Which solvable potential comes closest to a Coulomb-plus-square-root potential for strangeonium?

In the continuum in three dimensions, H = −2∇² + V(r), in GeV and GeV⁻¹, for two quarks of mass 0.5, with V(r) = −0.2/r + 0.7√r. With n radial nodes, bound the levels (n = 0, ℓ = 0), (n = 1, ℓ = 0), (n = 0, ℓ = 2) and (n = 1, ℓ = 1) by pointwise comparison with solvable potentials. Errors, in brackets, are relative to the kinetic energy.

Bounds are rounded outwards (lower ones down, upper ones up). Errors and the gap come from the printed numbers.

Let U be V plus the centrifugal term. If U − W ≥ c everywhere, min–max puts each level above c plus W's level, and U − W ≤ c puts it below. Each c is proved in interval arithmetic, for rounded parameters. Only some of the forms tried are listed. On each side the last is the best, leaving aside any that barely improves on a simpler one. Errors are measured from the middle of the node count's interval.

For n = 0, ℓ = 0, U = −0.2/r + 0.7√r, and a validated node count gives 1.5046 < E < 1.5047, with a kinetic energy near 0.349.
- The Coulomb form, W = 2[s(s − 1)/r² − b/r], has the level 2[−b²/(2n + 2s)²]. With s = 1 and b = 0.792: W = −1.584/r and U − W ≥ 1.6603, tightest at r ≈ 2.5. Adding 2[−(0.792/2)²] ≈ −0.3136 gives E ≥ 1.346 (45%).
- The Pöschl–Teller form, W = 2[α²s(s − 1)/sinh²(αr) − α²b(b + 1) sech²(αr)], has the level 2[−α²(b − s − 2n)²] if b > s + 2n. With α = 0.26, s = 0.87 and b = 2.5: W = −0.01529112/sinh²(0.26r) − 1.183 sech²(0.26r) and U − W ≥ 1.8255, tightest at r ≈ 1.1 and 4.3. Adding 2[−(0.26·1.63)²] ≈ −0.3592 gives E ≥ 1.466 (11%).
- From below, the search found no gain from moving s away from 1 in the Coulomb form.
- The oscillator form, W = 2[s(s − 1)/r² + b²r²], has the level 2[b(4n + 2s + 1)]. With s = 1 and b = 0.12: W = 0.0288r² and U − W ≤ 0.8997, tightest at r ≈ 3.5. Adding 2[0.12·3] ≈ 0.7200 gives E ≤ 1.620 (33%).
- The trigonometric Rosen–Morse form, W = 2[s(s − 1)α²/sin²(αr) − bα cot(αr)], has the level 2[−b²/(2n + 2s)² + α²(n + s)²] inside a wall at π/α. With α = 0.32, s = 1.28 and b = 0.858: W = 0.07340032/sin²(0.32r) − 0.54912 cot(0.32r) and U − W ≤ 1.4382, tightest at r ≈ 1.3 and 4.6. Adding 2[0.4096² − (0.858/2.56)²] ≈ 0.1109 gives E ≤ 1.550 (13%).
- From above, the search found no gain from moving s away from 1 in the oscillator form.
The gap is 24%. This is how far the two best curves lie from U:
r | 0.8 | 1.7 | 3.1 | 4.9 | 7.1
probability inside r | 2% | 15% | 50% | 85% | 98%
Pöschl–Teller, below | 0.0322 | 0.0219 | 0.0176 | 0.0073 | 0.1254
trigonometric Rosen–Morse, above | 0.1090 | 0.0094 | 0.0162 | 0.0014 | 0.1905

For n = 1, ℓ = 0, U = −0.2/r + 0.7√r, and a validated node count gives 2.1552 < E < 2.1553, with a kinetic energy near 0.460.
- Coulomb, with s = 1 and b = 1.77: W = −3.54/r and U − W ≥ 2.2271, tightest at r ≈ 4.5. Adding 2[−(1.77/4)²] ≈ −0.3916 gives E ≥ 1.835 (70%).
- Pöschl–Teller, with α = 0.16, s = 0.84 and b = 5.26: W = −0.00688128/sinh²(0.16r) − 1.68589312 sech²(0.16r) and U − W ≥ 2.4063, tightest at r ≈ 1.1 and 7.9. Adding 2[−(0.16·2.42)²] ≈ −0.2998 gives E ≥ 2.106 (11%).
- Oscillator, with s = 1 and b = 0.0683: W = 0.00932978r² and U − W ≤ 1.3669, tightest at r ≈ 7.2. Adding 2[0.0683·7] ≈ 0.9562 gives E ≤ 2.324 (37%).
- Trigonometric Rosen–Morse, with α = 0.2, s = 1.52 and b = 1.45: W = 0.063232/sin²(0.2r) − 0.58 cot(0.2r) and U − W ≤ 1.8778, tightest at r ≈ 1.5 and 8.6. Adding 2[0.504² − (1.45/5.04)²] ≈ 0.3425 gives E ≤ 2.221 (14%).

For n = 0, ℓ = 2, U = −0.2/r + 0.7√r + 12/r², and a validated node count gives 2.26327 < E < 2.26328, with a kinetic energy near 0.472.
- Coulomb, with s = 3 and b = 2.86: W = 12/r² − 5.72/r and U − W ≥ 2.6331, tightest at r ≈ 6.3. Adding 2[−(2.86/6)²] ≈ −0.4544 gives E ≥ 2.178 (18%).
- Pöschl–Teller, with α = 0.1, s = 2.68 and b = 8.35: W = 0.090048/sinh²(0.1r) − 1.56145 sech²(0.1r) and U − W ≥ 2.90058, tightest at r ≈ 4.5 and 8.7. Adding 2[−(0.1·5.67)²] ≈ −0.64298 gives E ≥ 2.2576 (1.2%).
- Oscillator, with s = 3 and b = 0.0687: W = 12/r² + 0.00943938r² and U − W ≤ 1.3613, tightest at r ≈ 7.1. Adding 2[0.0687·7] ≈ 0.9618 gives E ≤ 2.324 (13%).
- Trigonometric Rosen–Morse, with α = 0.13, s = 3.79 and b = 3.34: W = 0.35740458/sin²(0.13r) − 0.8684 cot(0.13r) and U − W ≤ 2.17236, tightest at r ≈ 4.6 and 8.8. Adding 2[0.4927² − (3.34/7.58)²] ≈ 0.09719 gives E ≤ 2.2696 (1.3%).

For n = 1, ℓ = 1, U = −0.2/r + 0.7√r + 4/r², and a validated node count gives 2.4323 < E < 2.4324, with a kinetic energy near 0.506.
- Coulomb, with s = 2 and b = 2.85: W = 4/r² − 5.7/r and U − W ≥ 2.6299, tightest at r ≈ 6.3. Adding 2[−(2.85/6)²] ≈ −0.4513 gives E ≥ 2.178 (50%).
- Pöschl–Teller, with α = 0.11, s = 1.78 and b = 7.96: W = 0.03359928/sinh²(0.11r) − 1.72598272 sech²(0.11r) and U − W ≥ 2.8347, tightest at r ≈ 2.5 and 9.9. Adding 2[−(0.11·4.18)²] ≈ −0.4228 gives E ≥ 2.411 (4.2%).
- Oscillator, with s = 2 and b = 0.0589: W = 4/r² + 0.00693842r² and U − W ≤ 1.5166, tightest at r ≈ 8.7. Adding 2[0.0589·9] ≈ 1.0602 gives E ≤ 2.577 (29%).
- Trigonometric Rosen–Morse, with α = 0.14, s = 2.72 and b = 2.69: W = 0.18339328/sin²(0.14r) − 0.7532 cot(0.14r) and U − W ≤ 2.1766, tightest at r ≈ 2.8 and 11. Adding 2[0.5208² − (2.69/7.44)²] ≈ 0.2810 gives E ≤ 2.458 (5.1%).

By these comparisons, the step from (n = 1, ℓ = 0) up to (n = 0, ℓ = 2) is between 0.03 and 0.17, which proves their order.